Weighted cluster bounds for the attractive Hubbard model on the square lattice with flux π at n = 1

Spin-½ electrons move on an infinite two-dimensional lattice with sites A and B in each cell. Each cell's bonds, with the far end's cell offset in brackets, are of two types:
  α: A–B, B–A(1,0), with t = 1
  β: A–A(0,1), with t = 1; B–B(0,1), with t = −1
Each site has four bonds.

  H = −Σ_bonds t T_ij + Σ_sites (U/2) q_i²,

with T_ij = Σ_σ (c†_iσ c_jσ + h.c.) and q_i = n_i − 1. Here U = −6. There is n = 1 electron per site, and e is the ground-state energy per site. How well do clusters of 2 to 8 sites, and stars, bound e from below?

Bounds are rounded outwards (lower ones down, upper ones up), and levels are rounded down unless marked “about”; a tiny safety margin can shift even round values. Unless stated otherwise, gaps and percentages come from the printed numbers.

Single bonds. Sharing each site's terms equally among its bonds writes H as a sum of two-site operators h.
  α, 2 per cell: h = −T_12 − 0.75(q_1² + q_2²). Its covalent and even ionic singlets form [[0, −2], [−2, −1.5]]. With N = 0 to 4 electrons the lowest levels are −1.5, −1.75, −0.75 − 0.25√73 ≥ −2.8861, −1.75 and −1.5.
  β, 2 per cell: the same h as α.
The minima add, so e ≥ [2 × (−2.8861) + 2 × (−2.8861)]/2 = −5.7722.

Stars. Give each site its own terms and half of each of its bonds. Its neighbours then enter through a single orbital 2, with hopping ½√(Σt²).
  Σt² = 4 × 1², so h = −T_12 − 3 q_1², with lowest levels −3, −1.5 − 0.5√13 ≥ −3.3028, −4, −1.5 − 0.5√13 ≥ −3.3028 and −3 for N = 0 to 4.
So e ≥ 2 × (−4.0000)/2 = −4.0000.

Upper bounds come from trial states. Uncorrelated sites, filled at random so as to minimize just the on-site terms, have energy −3. A BCS state (on-site pair amplitudes up to 0.39) gives e ≤ −3.6479. Separate strips holding 7/8 of the bonds, in matrix-product states of bond dimension 120, give e ≤ −3.6904. A gap is the distance from a lower bound to −3.6904, relative to the energy −3 + 3.6904 = 0.6904 gained over the uncorrelated sites.

Anderson's clusters. Averaging a ground state over the lattice's symmetries keeps its energy and gives equivalent terms equal means. All sites are equivalent. Symmetries may change signs of c, so within a type a hopping on a bond of opposite t counts with a minus sign. So if a cluster operator h has the same total coefficient, for each type of term, as one cell of H, then 2e = ⟨h⟩, which is at least the lowest level λ of h over all sectors of particle number and Sᶻ. Particle–hole symmetry makes a chemical potential unnecessary. A cluster's means refer to the lowest state of h, or to a mixture if there are several. The table gives the lower bound on e when each total is shared equally, and when the shares are optimized. Sites are named by position, so B10 is site B of cell (1,0).
row | sites | shape | bonds | largest sector | equal weights | optimized | gap | seconds
(a) | A00 B00 A01 | path | 1α 1β | 9 | −4.8201 | −4.6943 | 145% | <0.1
(b) | A00 B00 A01 B01 | 4-ring | 2α 2β | 36 | −4.6290 | −4.6290 | 136% | <0.1
(c) | A00 B00 B01 A10 | star | 2α 1β | 36 | −4.6752 | −4.3502 | 96% | <0.1
(d) | A00 B00 A01 B01 A02 | 4-ring, one dangling site | 2α 3β | 100 | −4.5333 | −4.3331 | 93% | 0.2
(e) | B00 A01 B01 B02 A11 | star | 2α 2β | 100 | −4.3086 | −4.0001 | 45% | 0.2
(f) | A00 B00 A01 B01 A02 B02 | two 4-rings | 3α 4β | 400 | −4.4388 | −4.3123 | 90% | 0.6
(g) | A00 B00 A01 B01 B02 A11 | 4-ring, two dangling sites | 3α 3β | 400 | −4.3332 | −3.9925 | 44% | 0.7
(h) | A00 B00 A01 B01 A02 B02 A11 | two 4-rings, one dangling site | 4α 4β | 1225 | −4.2992 | −3.9826 | 42% | 2
(i) | A00 B00 A01 B01 A02 B02 A10 A11 | three 4-rings | 5α 5β | 4900 | −4.2612 | −3.9745 | 41% | 34
(j) | B00 A01 B01 A02 B02 B03 A11 A12 | two 4-rings, two dangling sites | 4α 5β | 4900 | −4.2523 | −3.9476 | 37% | 5
With equal weights (f) and (g) each lose to some smaller cluster. Optimized, (e) with 5 sites beats every equal-weight row. At equal size, optimized (c) beats (b), (e) beats (d), (g) beats (f) and (j) beats (i) despite having fewer bonds.

Number the sites as listed, from 1. Row (a) has bonds α 12, β 13. Its optimized weights round to
  h = −2 T_12 − 2 T_13 − 5.39 q_1² − 0.3 q_2² − 0.31 q_3².
With 0, 1, 2, … electrons the lowest levels are about −6.00, −6.96, −9.389, −9.23, −9.389, −6.96, −6.00. The proved minimum gives e ≥ −9.3886/2 = −4.6943.

Row (e) has bonds α 23 35, β 13 34. Its optimized weights round to
  h = −2(T_23 + T_35)/2 + 2(T_13 + T_34)/2 − 6 q_3².
The levels are about −6.00, −6.61, −8.000, −8.000, −8.000, −8.000, −8.000, −8.000, −8.000, −6.61, −6.00. The proved minimum gives e ≥ −8.0001/2 ≥ −4.0001.

Row (g) has bonds α 12 34 46, β 13 24 45. Its optimized weights round to
  h = −0.04 T_12 − 1.03 T_34 − 0.93 T_46 − 0.04 T_13 + 1.03 T_24 + 0.93 T_45 + 0.03 q_1² − 0.34 q_2² − 0.34 q_3² − 5.35 q_4².
The levels are about −6.00, −6.51, −7.946, −7.987, −7.987, −7.987, −7.987, −7.987, −7.987, −7.987, −7.946, −6.51, −6.00. The proved minimum gives e ≥ −7.9872/2 = −3.9936. A separate certificate, not shown, has less rounded coefficients, and its own minimum over all particle numbers gives −3.9925.

Row (j) has bonds α 23 37 45 58, β 13 24 35 56 78. In its certificate, h is the sum over rows of the coefficient times the average of the operators.
operators | equal share | mean at equal shares (uncertified) | optimized coefficient, rounded
T_ij on β bonds, total −2:
  −T_13, −T_56 | 2/5 | 0.70 | −0.91
  T_24, T_78 | 2/5 | 1.27 | −0.03
  −T_35 | 1/5 | 0.84 | −1.06
q_i², total −6:
  q_1², q_6² | 1/4 | 0.92 | −0.04
  q_2², q_4², q_7², q_8² | 1/2 | 0.74 | −0.37
  q_3², q_5² | 1/4 | 0.66 | −5.59
The terms that leave no choice add −2(T_23 + T_37 + T_45 + T_58)/4.
The levels are about −6.00, −6.27, −7.31, −7.52, −7.884, −7.862, −7.891, −7.871, −7.895, −7.871, −7.891, −7.862, −7.884, −7.52, −7.31, −6.27, −6.00. The proved minimum gives e ≥ −7.8951/2 ≥ −3.9476. Equal weights let ⟨T_24⟩ exceed ⟨−T_13⟩ by 0.57, and the optimum brings both to about 0.80.

Reweighting (j) gains 0.3047, or 54% of its gap at equal weights. By the unrounded bounds of separate runs, reweighting only q_i² gives 36% of that gain and only T_ij gives 21%.

The gap 0.2572 of (j) splits among the terms of H by the difference of their uncertified means (each T as on the first bond of its type):
term | coefficient per site | mean in the bound | in the best trial state | part of the gap
T_ij on α bonds | −1 | 0.835 | 0.677 | 0.158
T_ij on β bonds | −1 | 0.796 | 0.643 | 0.153
q_i² | −3 | 0.772 | 0.790 | −0.054

Result: −3.9476 ≤ e ≤ −3.6904, a gap of 37%. The lower bound comes from row (j), as worked above. The best mean-field energy found, −3.6479, is too high by 0.0425 to 0.2997.